Glauber dynamics of the Ising ferromagnet in a field on the checkerboard lattice

Every site of the checkerboard lattice (each site has 4 axial bonds and 2 diagonal bonds) has a spin + or −. A configuration's weight has a factor 3/2 per axial bond with equal spins, 6/5 per diagonal bond with equal spins and 3 per +. At rate 1 each site is redrawn given the rest. Bound the generator's least nonzero decay rate Δ, for all large periodic systems whose sides are multiples of 6 cells.

All bounds and ranges are rounded outwards (lower limits down, upper ones up). The percentage width comes from the printed bounds.

Dobrushin's bound. A one-site difference between two coupled copies heals at rate 1. It spreads to a neighbour no faster than its influence, the total variation by which it changes that neighbour's law. So Δ ≥ 1 − Σ influence. Throughout, outside neighbours are treated as independent, even if shared or adjacent, which only adds cases. A site's law, as one neighbour (the partner) changes, with one row for each value of its odds:
other neighbours | odds +:− without the partner | P(+) if the partner is +, − | influence (decimals rounded up)
axial bond (largest only):
axial ++−, diagonal +− | 9:2 | 27/31, 3/4 | 15/124
axial ++−, diagonal −− | 25:8 | 75/91, 25/37 | 500/3367
axial +−−, diagonal ++ | 72:25 | 108/133, 48/73 | 1500/9709
axial +−−, diagonal +− | 2:1 | 3/4, 4/7 | 5/28
axial +−−, diagonal −− | 25:18 | 25/37, 25/52 | 375/1924
axial −−−, diagonal ++ | 32:25 | 48/73, 64/139 | 0.1972
axial −−−, diagonal +− | 8:9 | 4/7, 16/43 | 60/301
axial −−−, diagonal −− | 50:81 | 25/52, 100/343 | 0.1893
diagonal bond (largest only):
axial +++−, diagonal + | 81:10 | 243/268, 27/31 | 297/8308
axial +++−, diagonal − | 45:8 | 27/31, 75/91 | 132/2821
axial ++−−, diagonal + | 18:5 | 108/133, 3/4 | 33/532
axial ++−−, diagonal − | 5:2 | 3/4, 25/37 | 11/148
axial +−−−, diagonal + | 8:5 | 48/73, 4/7 | 44/511
axial +−−−, diagonal − | 10:9 | 4/7, 25/52 | 33/364
axial −−−−, diagonal + | 32:45 | 64/139, 16/43 | 528/5977
axial −−−−, diagonal − | 40:81 | 16/43, 100/343 | 0.0806
Here 1 − (4·60/301 + 2·33/364) gives Δ ≥ 0.0213.

Pairs. Minus the generator is a sum H of projectors hₓ = 1 − (conditional average over site x), which commute unless adjacent, so H² ≥ H + Σ{h,h′} over bonds. Also {h,h′} ≥ −c(h + h′), with c the two sites' maximal correlation given the rest. The largest distinct values:
bond | their odds without each other | joint weights | c²
axial | 8:9, 8:9 | [[64,48], [48,81]] | 2880²/(112·129·112·129) = 3600/90601
diagonal | 10:9, 10:9 | [[100,75], [75,81]] | 2475²/(175·156·175·156) = 1089/132496
So the largest c on each bond equals the largest influence, and this gains nothing on Dobrushin.

The coefficient of h may depend on the other sites, which h leaves alone. An exact check shows {h,h′} + ah + a′h′ ≥ 0 with these a, listed by the site's odds without its partner, for partner +, −:
diagonal bond: 729:40 → 0.02, 0; 405:32 → 0.028, 0; 81:10 → 0.042, 0; 45:8 → 0.058, −0.001; 18:5 → 0.084, −0.001; 32:45 → 0.248, −0.004; 40:81 → 0.294, −0.005; 5:2 → 0.112, −0.002; 8:5 → 0.154, −0.003; 10:9 → 0.194, −0.003
axial bond: 729:50 → 0.158, −0.031; 81:8 → 0.161, −0.022; 225:32 → 0.168, −0.011; 162:25 → 0.207, −0.021; 9:2 → 0.213, −0.006; 25:8 → 0.229, 0.017; 72:25 → 0.274, 0.001; 25:18 → 0.322, 0.072; 32:25 → 0.363, 0.044; 50:81 → 0.464, 0.171; 2:1 → 0.288, 0.03; 8:9 → 0.393, 0.096
Over its bonds, a site's a add up, for example, to 0 + 0.058 − 0.022 + 3·0.213 = 0.675 amid axial +++−, diagonal +−; 2·0.084 − 2·0.021 + 2·0.274 = 0.674 amid axial ++−−, diagonal ++; −0.001 + 0.112 − 2·0.006 + 2·0.288 = 0.675 amid axial ++−−, diagonal +−; 2·0.154 + 3·0.001 + 0.363 = 0.674 amid axial +−−−, diagonal ++; −0.003 + 0.194 + 3·0.03 + 0.393 = 0.674 amid axial +−−−, diagonal +−; −2·0.002 + 2·0.017 + 2·0.322 = 0.674 amid axial ++−−, diagonal −−; −2·0.003 + 3·0.072 + 0.464 = 0.674 amid axial +−−−, diagonal −−. The largest possible sum is 0.675, so Δ ≥ 0.325.

Clusters. A semidefinite program shares the products in H² among the bonds and the connected sets of k sites, so that each set's Σb{h,h′} + Σah is ≥ 0 for every boundary. Then Δ ≥ 1 − Σa, summed over the sets that contain a site.
k | shapes | boundary cases | Δ ≥ (each a constant) | Δ ≥ (each a depends on the neighbours) | unknowns in the latter | seconds
2 | 2 | 133 | 0.0213 | 0.329 | 44 | 0.1
3 | 4 | 2394 | 0.0449 | 0.406 | 274 | 5
Without the positive products of non-neighbours, k = 3 gives 0.375.

Upper bound. Δ ≤ ⟨H²⟩/⟨H⟩ for any test function. Take Σεₓuₓ, with u = 1, −1 on +, − and ε of one sign. With dₓ = hₓuₓ, the ratio is 1 + 2Σ_bonds Re(ε*ε′)⟨dd′⟩/Σ_sites |ε|²⟨d²⟩. Each average lies between its extremes over all boundary conditions of a surrounding patch:
patch | ⟨d²⟩ | ⟨dd′⟩ axial | ⟨dd′⟩ diagonal | Δ ≤
10 sites (0.02 s) | 0.214 to 0.46 | −0.0604 to −0.013 | −0.0316 to −0.0051 | 0.865
14 sites (0.04 s) | 0.215 to 0.39 | −0.0381 to −0.0133 | −0.0164 to −0.0053 | 0.837
20 sites (0.7 s) | 0.218 to 0.29 | −0.0242 to −0.0136 | −0.0111 to −0.0054 | 0.776
Per cell, the last is 1 + (−8·0.0136 − 4·0.0054)/(2·0.29). So 0.406 ≤ Δ ≤ 0.776, a width of 48% of the upper bound.